Is there a gap in a qubit chain with the moves 0010 ↔ 0100 ↔ 1000 and 1011 ↔ 1101?

Each site of an infinite chain has the states |0⟩, |1⟩, and H = Σhᵢ, where hᵢ acts on 4 consecutive sites as P₁ + P₂ + P₃, with orthogonal projectors on
P₁: |0010⟩ − |0100⟩ + 2|1000⟩
P₂: |1011⟩ − 3|1101⟩
P₃: |0001⟩
Bound Δ, the infimum of the positive spectrum over all finite defects and domain walls between zero-energy states.

All bounds are rounded outwards (lower ones down, upper ones up).

The moves conserve the count N(1). Up to period 3, the repeating patterns on which no term acts are 0, 1 and 01.

Upper bounds. H maps a finite defect in such patterns only to other shapes and positions of it, and any positive level among these is at least Δ (z is the Bloch phase per step, tried at ±1). A search of hundreds of defects for low levels gave these examples:
- …000 1 000… only hops, in steps of 1. On it 6H = 12 − 3z − 3z⁻¹ + 2z² + 2z⁻². At z = 1 this is 5/3.
- …000 111… cannot move. On it H = 1.
- …111 0 111… only hops, in steps of 1. On it 10H = 10 − 3z − 3z⁻¹. At z = 1 this is 2/5.
- …1010 0 111… reaches more than 1000 shapes. Keeping 3, 10, 40, 200, 1000 of them, always adding the narrowest neighbour (widths up to 4, 6, 8, 12, 14), and minimizing ⟨H²⟩/⟨H⟩, which ignores zero modes, gives Δ ≤ 0.203, 0.137, 0.0838, 0.0400, 0.0267.

On 5 sites, h₁+h₂ splits the strings on which it acts into connected classes:
00001 (and 1 more with this spectrum): 1
00010 00100 01000 10000: [[7,−1,2,0], [−1,2,−3,2], [2,−3,5,−2], [0,2,−2,4]]/6, characteristic polynomial x(x − 1)(12x² − 24x + 7), eigenvalues 0, (6 − √15)/6, 1, (6 + √15)/6
00101 01001 10001: [[1,−1,2], [−1,1,−2], [2,−2,10]]/6, characteristic polynomial x(3x² − 6x + 1), eigenvalues 0, (3 − √6)/3, (3 + √6)/3
01011 01101 (and 1 more with this spectrum): [[1,−3], [−3,9]]/10, eigenvalues 0, 1
10010 10100 11000: [[1,−1,2], [−1,1,−2], [2,−2,4]]/6, eigenvalues 0 (×2), 1
10111 11011 11101: [[1,−3,0], [−3,10,−3], [0,−3,9]]/10, eigenvalues 0, 7/10, 13/10

On 7 sites, h₁+h₂+h₃+h₄ has these lowest classes:
the 13 strings connected to 0001010: eigenvalues 0, 0.105, 0.146, 0.366, 0.393, …
0010101 0100101 0101001 0110001 1000101 1001001 1010001 1100001: [[1,−1,0,0,2,0,0,0], [−1,2,−1,2,−2,0,0,0], [0,−1,1,−2,0,0,0,0], [0,2,−2,10,0,0,0,0], [2,−2,0,0,11,−1,2,0], [0,0,0,0,−1,2,−3,2], [0,0,0,0,2,−3,11,−2], [0,0,0,0,0,2,−2,10]]/6, characteristic polynomial x(1296x⁷ − 10368x⁶ + 31896x⁵ − 46944x⁴ + 33225x³ − 10056x² + 1261x − 54), eigenvalues 0, 0.0956, 0.144, 0.271, 1.34, …
1001010 1010010 1010100 1011000 1100010 1100100 1101000 1110000: [[5,−5,0,0,10,0,0,0], [−5,10,−5,10,−10,0,0,0], [0,−5,5,−10,0,0,0,0], [0,10,−10,23,0,0,−9,0], [10,−10,0,0,55,−5,10,0], [0,0,0,0,−5,10,−15,10], [0,0,0,−9,10,−15,52,−10], [0,0,0,0,0,10,−10,20]]/30, characteristic polynomial x²(4320x⁶ − 25920x⁵ + 55992x⁴ − 53424x³ + 22168x² − 3364x + 153), eigenvalues 0 (×2), 0.0808, 0.165, 0.621, 1.06, …
1011001 1100101 1101001 1110001: [[3,0,−9,0], [0,5,−5,10], [−9,−5,32,−10], [0,10,−10,50]]/30, characteristic polynomial x(x − 1)(60x² − 120x + 11), eigenvalues 0, (30 − 7√15)/30, 1, (30 + 7√15)/30

Lower bounds. Let εₘ be the least nonzero level of m consecutive terms with open ends. Terms more than 3 apart commute, so their products are ≥ 0, and ‖h‖ ≤ 1. Squaring the block and adding its translates, as Knabe did, then gives Δ ≥ (mεₘ − 3²)/(m − 3), which no length below makes positive. A semidefinite program also looks for a γ for which H² − γH splits into positive m-term pieces and positive distant products, so Δ ≥ γ.
m | largest matrix | εₘ ≥ | in the class of | unknowns in the program | γ | seconds
4 | 13 | 0.0808 | 1001010 | 72 | fails (≈ −0.34) | 0.1
5 | 22 | 0.000820 | 00101010 | 268 | fails (≈ −0.040) | 0.2
6 | 41 | 0.00002 | 100101010 | 975 | fails (≈ −0.00059) | 0.8
7 | 67 | 0.0000002 | 1010101100 | 3307 | none | 14
8 | 131 | 0.000000002 | 10101011100 | – | not run | 0.3
9 | 232 | 0 (it is positive, but at most 1×10⁻¹⁰) | 101010111100 | – | not run | 0.6

So Δ ≤ 0.0267, and none of these lower bounds is positive.